A particle in a polyomino of 20 squares

· · · · A B · ·
· · · · C D · ·
· · · · E F G H
I J K L M N O ·
P Q R · · · · ·
S T · · · · · ·

A to T are unit squares. Bound the lowest eigenvalue λ of the continuum −∇² in the lettered region, with ψ = 0 on its walls. How much does λ rise when one square is removed?

Bounds, including those on each rise, are rounded outwards (lower ones down, upper ones up). Gaps and rises come from the printed bounds.

Enlarging the region lowers λ, so the enclosing 8×6 box gives λ ≥ π²(1/64 + 1/36) ≥ 0.4283. Rounding it into a disc of the same area 20 also lowers it (Faber–Krahn), so λ ≥ 2.4048²π/20 ≥ 0.9084. Along a wall-to-wall chord of length ℓ, the kinetic energy is at least π²/ℓ² per unit probability. Summed over the axis-parallel chords through a point, 1/ℓ² is 1/49 + 1/16 = 65/784 in M and N; 1/16 + 1/16 = 1/8 in E and F; 1/49 + 1/9 = 58/441 in I and J; 1/9 + 1/9 = 2/9 in P and Q; 1/49 + 1/4 = 53/196 in K and O; 1/16 + 1/4 = 5/16 in A, B, C, D and G; and no less in H, L, R, S and T. So λ ≥ 65π²/784 ≥ 0.8182.

The inscribed 2×4 rectangle ABCDEFMN gives λ ≤ 5π²/16 ≤ 3.085. A better trial state mixes the normalized ground states of three rectangles, each extended by zero: u₁ on ABCDEFMN (2×4, level 3.085), u₂ on EFGMNO (3×2, level 3.565) and u₃ on EFGH (4×1, level 10.49). Where they overlap, (∫uᵢuⱼ, ∫∇uᵢ·∇uⱼ) is (0.486, 0.834) for u₁u₂; (0.347, 0.430) for u₁u₃; (0.534, 1.65) for u₂u₃. These are rounded to the safe side, and ψ = 10u₁ + 6u₂ + u₃ has ∫ψ² ≥ 208.668 and ∫|∇ψ|² ≤ 575.81, so λ ≤ 2.760.

Hersch's method gives each shared edge its own number p, and adds p∫ψ² over that edge to the energy on one side and −p∫ψ² on the other, which changes nothing in total. Each square then separates into intervals with these Robin coefficients at their ends (∞ at walls), and λ is at least the lowest square's level. The table gives each interval's two coefficients and its ground state, with rounded constants and coordinates measured within the square, and adds up the exact levels, each rounded down.

square | x ends: ground state | y ends: ground state | level ≥
A | (∞, 0.05): sin(1.60x) | (−1.07, ∞): sinh(0.461(1−y)) | 2.566 − 0.213 = 2.353
B | (−0.05, ∞): sin(1.54(1−x)) | (−1, ∞): (1−y) | 2.366
C | (∞, −0.24): sin(1.40x) | (−0.28, 1.07): sin(0.621(1−y) + 0.53) | 1.963 + 0.386 = 2.349
D | (0.24, ∞): sin(1.71(1−x)) | (−0.8, 1): sinh(0.751(1−y) + 0.97) | 2.924 − 0.564 = 2.360
E | (∞, −0.33): sin(1.33x) | (0.34, 0.28): cos(0.767y − 0.42) | 1.761 + 0.588 = 2.349
F | (0.33, 1.18): cos(1.11x − 0.29) | (0.47, 0.8): cos(1.06y − 0.42) | 1.225 + 1.128 = 2.353
G | (−1.18, 2.76): sinh(1.06(1−x) + 0.41) | (0.57, ∞): sin(1.87(1−y)) | −1.125 + 3.486 = 2.361
H | (−2.76, ∞): sinh(2.74(1−x)) | (∞, ∞): sin(πy) | −7.491 + 9.869 = 2.378
I | (∞, −0.64): sin(1.00x) | (−0.5, ∞): sin(1.17(1−y)) | 1.005 + 1.358 = 2.363
J | (0.64, 0.23): cos(0.882x − 0.63) | (−0.41, ∞): sin(1.26(1−y)) | 0.778 + 1.575 = 2.353
K | (−0.23, −0.76): cosh(1.08x − 0.22) | (0.6, ∞): sin(1.88(1−y)) | −1.176 + 3.533 = 2.357
L | (0.76, −2.72): cosh(2.73x + 0.29) | (∞, ∞): sin(πy) | −7.470 + 9.869 = 2.399
M | (2.72, −0.43): sin(0.790x + 0.28) | (∞, −0.34): sin(1.32y) | 0.623 + 1.738 = 2.361
N | (0.43, 0.57): cos(0.958x − 0.42) | (∞, −0.47): sin(1.20y) | 0.918 + 1.431 = 2.349
O | (−0.57, ∞): sin(1.09(1−x)) | (∞, −0.57): sin(1.09y) | 1.184 + 1.184 = 2.368
P | (∞, −0.51): sin(1.15x) | (0.64, 0.5): cos(1.02y − 0.56) | 1.333 + 1.036 = 2.369
Q | (0.51, 0.54): cos(0.982x − 0.48) | (1.32, 0.41): cos(1.18y − 0.84) | 0.964 + 1.386 = 2.350
R | (−0.54, ∞): sin(1.12(1−x)) | (∞, −0.6): sin(1.05y) | 1.259 + 1.108 = 2.367
S | (∞, −0.5): sin(1.17x) | (∞, −0.64): sin(1.00y) | 1.358 + 1.005 = 2.363
T | (0.5, ∞): sin(1.84(1−x)) | (∞, −1.32): sinh(1.01y) | 3.373 − 1.024 = 2.349

Hence λ ≥ 2.349, set by C, E, N and T. Subdividing tightens this. Each row below uses the optimal p on its grid for the lower bound, and Rayleigh–Ritz with piecewise biquadratic functions for the upper one. Graded parts grow as 1:3:5:… from both ends.

parts per side | numbers p | functions | lower | upper | gap/upper | time
1 | 26 | 53 | 2.354 | 2.522 | 6.7% | 6 ms
2 equal | 132 | 265 | 2.413 | 2.499 | 3.4% | 20 ms
4 equal | 584 | 1169 | 2.451 | 2.492 | 1.6% | 40 ms
8 equal | 2448 | 4897 | 2.471 | 2.489 | 0.72% | 0.2 s
8 graded | 2448 | 4897 | 2.4779 | 2.4870 | 0.37% | 0.2 s
16 graded | 10016 | 20033 | 2.4840 | 2.4867 | 0.11% | 0.9 s

The certificate's 2.349 closes 91% of the gap between Faber–Krahn's 0.9084 and the upper bound 2.4867.

Removing a square can only raise λ. The same method encloses the new level, here for seven of the squares, favouring the well-occupied ones, beside the (uncertified) probability that each held before. Rises are measured from [2.4840, 2.4867].

removed | probability | lower | upper | rise
A | 1.5% | 2.623 | 2.630 | 5.4% to 5.9%
D | 11% | 2.699 | 2.704 | 8.5% to 8.9%
E | 17% | 2.699 | 2.704 | 8.5% to 8.9%
F | 32% | 2.699 | 2.704 | 8.5% to 8.9%
M, which cuts off IJKLPQRST | 6.2% | 2.699 | 2.704 | 8.5% to 8.9%
N | 13% | 2.699 | 2.704 | 8.5% to 8.9%
O | 3.4% | 2.699 | 2.704 | 8.5% to 8.9%